Weighted clusters for the spin-1/2 J–Q model on a modulated face-centred cubic lattice, J = (1, 0.5), Q = 0.5

Spins 1/2 sit on an infinite face-centred cubic lattice with a periodic pattern of couplings. Its 3D cell has four sites (A1 to A3, B), and A2(1,0,0) is A2 shifted by (1,0,0) cells. Each cell's 24 bonds form two symmetry classes:
class 1, J₁ = 1: A1–A2, A1–A2(1,0,0), A1–A2(0,−1,0), A1–A2(1,−1,0), A1–A3, A1–A3(1,0,0), A1–A3(0,0,−1), A1–A3(1,0,−1), A2–A3, A2–A3(0,1,0), A2–A3(0,0,−1), A2–A3(0,1,−1) (making a connected net)
class 2, J₂ = 0.5: A1–B, A1–B(0,−1,0), A1–B(0,0,−1), A1–B(0,−1,−1), A2–B, A2–B(−1,0,0), A2–B(0,0,−1), A2–B(−1,0,−1), A3–B, A3–B(−1,0,0), A3–B(0,−1,0), A3–B(−1,−1,0) (making a connected net)
H = Σ J Sᵢ·Sⱼ − Q Σ R counts each bond once, with Q = 0.5 and ħ = 1. Each cell has a term R on the rings A1–B(0,−1,0)–A1(0,0,1)–B, A1–B(0,0,−1)–A1(0,1,0)–B, A2–B(−1,0,0)–A2(0,0,1)–B, A2–B(0,0,−1)–A2(1,0,0)–B, A3–B(−1,0,0)–A3(0,1,0)–B and A3–B(0,−1,0)–A3(1,0,0)–B. On a ring 1–2–3–4, R = Π₁₂Π₃₄ + Π₁₄Π₂₃, with the singlet projector Πᵢⱼ = 1/4 − Sᵢ·Sⱼ. Bound the ground-state energy per site, e.

Bounds are rounded outwards (lower ones down, upper ones up), and a tiny safety margin can shift even round values. Unless stated otherwise, gaps and percentages come from the printed numbers.

Let c₁, c₂ be the means of ⟨S·S⟩ over each class and r that of ⟨R⟩ over the rings. Then e = 3c₁ + 1.5 c₂ − 0.75 r. One bond has S·S = −3/4, 1/4 at total spin 0, 1, with levels −0.75, 0.25 in class 1; −0.375, 0.125 in class 2. R lies between 0 and 3/2. Term by term, e ≥ −(9/2) × 0.75 − 3 × 0.375 = −4.5000.

Any state bounds e from above. These repeat a unit along the given cell vectors, perhaps with commuting or disjoint gates on top, so that interval arithmetic can evaluate them on the infinite lattice.
optimized unit | repeated by | e ≤
four unentangled spins | (1,0,0) (0,1,0) (0,0,1) | −0.625 + 10⁻⁶
one 16-site cluster | (1,1,1) (1,1,−1) (1,−1,1) | −0.7392
one 16-site cluster joined by four 4-site gates | (1,1,0) (1,0,−2) (1,−1,0) | −0.7686

For Anderson's cluster bound, spread one cell's total couplings, 12 for c₁, 6 for c₂ and −3 for r, over the matching terms in a cluster, to make an operator W. Averaged over its symmetry copies, ⟨W⟩ = 4e in the ground state, so e ≥ λ/4 for its lowest eigenvalue λ. The weights can be tuned, and other terms added with weights that cancel over equivalent places, since neither changes that average. These are six of 44 clusters tried with tuned weights, each the best trade-off of bound and simplicity in its size range, except V, picked as a weaker contrast:
I, a class-1 bond with five of its 18 neighbours: A1, A2, A1(0,1,0), B, B(0,0,−1), A3, A3(0,0,−1)
II, a class-2 bond with seven of its 18 neighbours: A1, B, B(0,−1,−1), B(0,−1,0), B(0,0,−1), A2, A3, A2(1,0,0), A3(1,0,0)
III, a tetrahedron with seven of its 24 neighbours: A1, A2, A3, B, A2(0,−1,0), A1(−1,0,0), A3(0,0,−1), B(−1,0,0), B(0,0,−1), A1(0,1,0), A3(0,1,0)
IV, a class-2 square with seven of its 26 neighbours and two further sites: A1, B, A1(0,1,0), B(0,0,−1), A2, A2(0,0,1), A2(0,0,−1), A3, A3(0,1,0), A3(0,0,−1), A3(0,1,−1), B(−1,0,0), B(−1,0,−1)
V, A1 with its twelve neighbours: A1, B, B(0,−1,0), B(0,0,−1), B(0,−1,−1), A2, A3, A2(1,0,0), A2(0,−1,0), A3(1,0,0), A3(0,0,−1), A2(1,−1,0), A3(1,0,−1)
VI, a class-2 bond with 14 of its 18 neighbours: A1, B, A1(0,1,1), B(0,−1,−1), A1(0,1,0), A1(0,0,1), A2, A3, A2(1,0,0), A3(1,0,0), B(0,−1,0), B(0,0,−1), A2(0,−1,0), A3(0,0,−1), A2(1,−1,0), A3(1,0,−1)

The table has certified lower bounds on e, with the number of free weights in brackets. The gap is from a row's best bound to the best trial state's energy, relative to 0.6749, that state's depth below the infinite-temperature energy −0.09375.
cluster | sites | bonds by class | equal weights | tuned weights | added pair terms | added four-site terms | gap | seconds
I | 7 | 6+8 | −2.0425 | −1.3866 (6) | none free | −1.3751 (19) | 90% | <0.1
II | 9 | 6+12 | −1.7641 | −1.3195 (5) | −1.3083 (8) | −1.2420 (40) | 70% | 0.5
III | 11 | 15+13 | −1.6430 | −1.2258 (14) | −1.2069 (21) | not run | 65% | 0.7
IV | 13 | 14+20 | −1.3176 | −1.1091 (11) | −1.0888 (19) | not run | 47% | 2
V | 13 | 16+20 | −1.2943 | −1.1288 (2) | none free | −1.1117 (10) | 51% | 1
VI | 16 | 20+25 | −1.2754 | −1.0434 (16) | −1.0218 (32) | not run | 38% | 39
On VI, tuned weights close 46% of the gap from −1.2754 and added pair terms 4.3%.

Number the sites of IV from 1 to 13. Each row's terms share its weight evenly.
for | terms | equal weight | mean in a ground state of that W | tuned weight
c₁ | 1–5, 3–5 | 12/7 | 0.152 | 3.87
c₁ | 1–8, 1–10, 3–9, 3–11 | 24/7 | −0.350 | 1.62
c₁ | 5–8, 5–9, 5–10, 5–11 | 24/7 | −0.283 | 6.24
c₁ | 6–8, 6–9, 7–10, 7–11 | 24/7 | −0.380 | 0.27
c₂ | 1–2, 1–4, 2–3, 3–4 | 1.2 | −0.352 | 0.58
c₂ | 2–5, 4–5 | 0.6 | −0.219 | 3.25
c₂ | 2–6, 4–7 | 0.6 | −0.318 | −1.01
c₂ | 2–8, 2–9, 4–10, 4–11 | 1.2 | 0.201 | 1.47
c₂ | 5–12, 5–13 | 0.6 | −0.294 | 1.79
c₂ | 6–12, 7–13 | 0.6 | −0.298 | −1.24
c₂ | 8–12, 9–12, 10–13, 11–13 | 1.2 | 0.196 | 1.16
r | 1–4–3–2 | −0.6 | 0.912 | −0.6
r | 5–12–6–2, 7–13–5–4 | −1.2 | 0.707 | −2.2
r | 8–12–9–2, 10–13–11–4 | −1.2 | 0.033 | −0.2
Equal weights let c₁ be −0.380 on 6–8 but 0.152 on the equivalent 1–5. Tuning gives these two terms the weights 0.068 and 1.9, and both means become −0.162 in a mixture of the tuned W's lowest states. For total Sᶻ = 1/2, 3/2, 5/2, 7/2, 9/2, W's lowest levels are −4.4367, −4.4367, −4.4247, −4.3847, −4.0991, and no other sector goes below the least of them. With these rounded weights, interval Cholesky factorization proves W ≥ −4.4367, so e ≥ −1.1092. The table's −1.1091 comes from a separate certificate, with the weights tuned to seven decimals.

That optimum still tells apart operators that the lattice makes equivalent. Added terms equalize the sets (a), (b) and (c) in turn, each the best of up to four tried, using five of the eight further free weights.
set | added terms | mean just before its turn | weight
(a) | S·S on 2–4 | 0.141 | −0.297
(a) | S·S on 2–12, 4–13 | 0.203 | 0.563
(a) | S·S on 12–13 | 0.090 | −0.266
(b) | S·S on 1–6, 1–7, 3–6, 3–7 | −0.090 | −0.569
(b) | S·S on 1–9, 1–11, 3–8, 3–10 | 0.038 | 0.569
(c) | S·S on 1–3 | 0.191 | 0.289
(c) | S·S on 5–6, 5–7 | 0.140 | −0.858
(c) | S·S on 8–9, 10–11 | 0.215 | 0.569
The 14 earlier weights are now 3.819, 1.347, 6.758, 0.076, 0.439, 3.041, −1.17, 1.774, 1.753, −1.167, 1.33, −0.464, −2.284, −0.252. With this rounding, W ≥ −4.3623, so e ≥ −1.0906, a gain of 0.0186. With unrounded weights, the three steps bring 34%, 18% and 47% of the gain (99% in all, owing to rounding). The table's −1.0888 comes from a separate certificate, with all 19 free weights tuned to seven decimals.

The best lower bound is the table's entry for VI with added pair terms, whose certificate isn't printed. So −1.0218 ≤ e ≤ −0.7686, which is 0.1436 to 0.3968 below the unentangled state's −0.625. Diagonalizing 16 sites with periods (1,1,1) (1,1,−1) (1,−1,1) gives an uncertified −0.9139.
uncertified mean | optimum of cluster VI | best trial state | difference × coefficient in e
c₁ | −0.1267 | −0.1105 | 0.0486
c₂ | −0.1434 | −0.1081 | 0.0530
r | 0.5685 | 0.3664 | 0.1516
The last column adds up to 0.2532, which is cluster VI's gap.

Retuning cluster IV, without added terms, at other values of Q gives these bounds, beside its uncertified means:
Q | e ≥ | c₁ | c₂ | r
−0.1 | −0.7268 | −0.20 | −0.10 | 0.10
0.1 | −0.8109 | −0.19 | −0.12 | 0.43
0.3 | −0.9516 | −0.18 | −0.13 | 0.50
0.7 | −1.2824 | −0.14 | −0.15 | 0.60
0.9 | −1.4661 | −0.13 | −0.16 | 0.62
1.3 | −1.8482 | −0.11 | −0.17 | 0.65
Used as a trial state at another Q, the original ground state has energy e + (−1.5 r)(Q − 0.5), which can't be below that row's bound. Since e ≤ −0.7686, Q = 1.3 gives r ≤ (−1.8482 + 0.7686)/(−1.2) ≤ 0.900 and Q = −0.1 gives r ≥ (−0.7268 + 0.7686)/0.9 ≥ 0.046.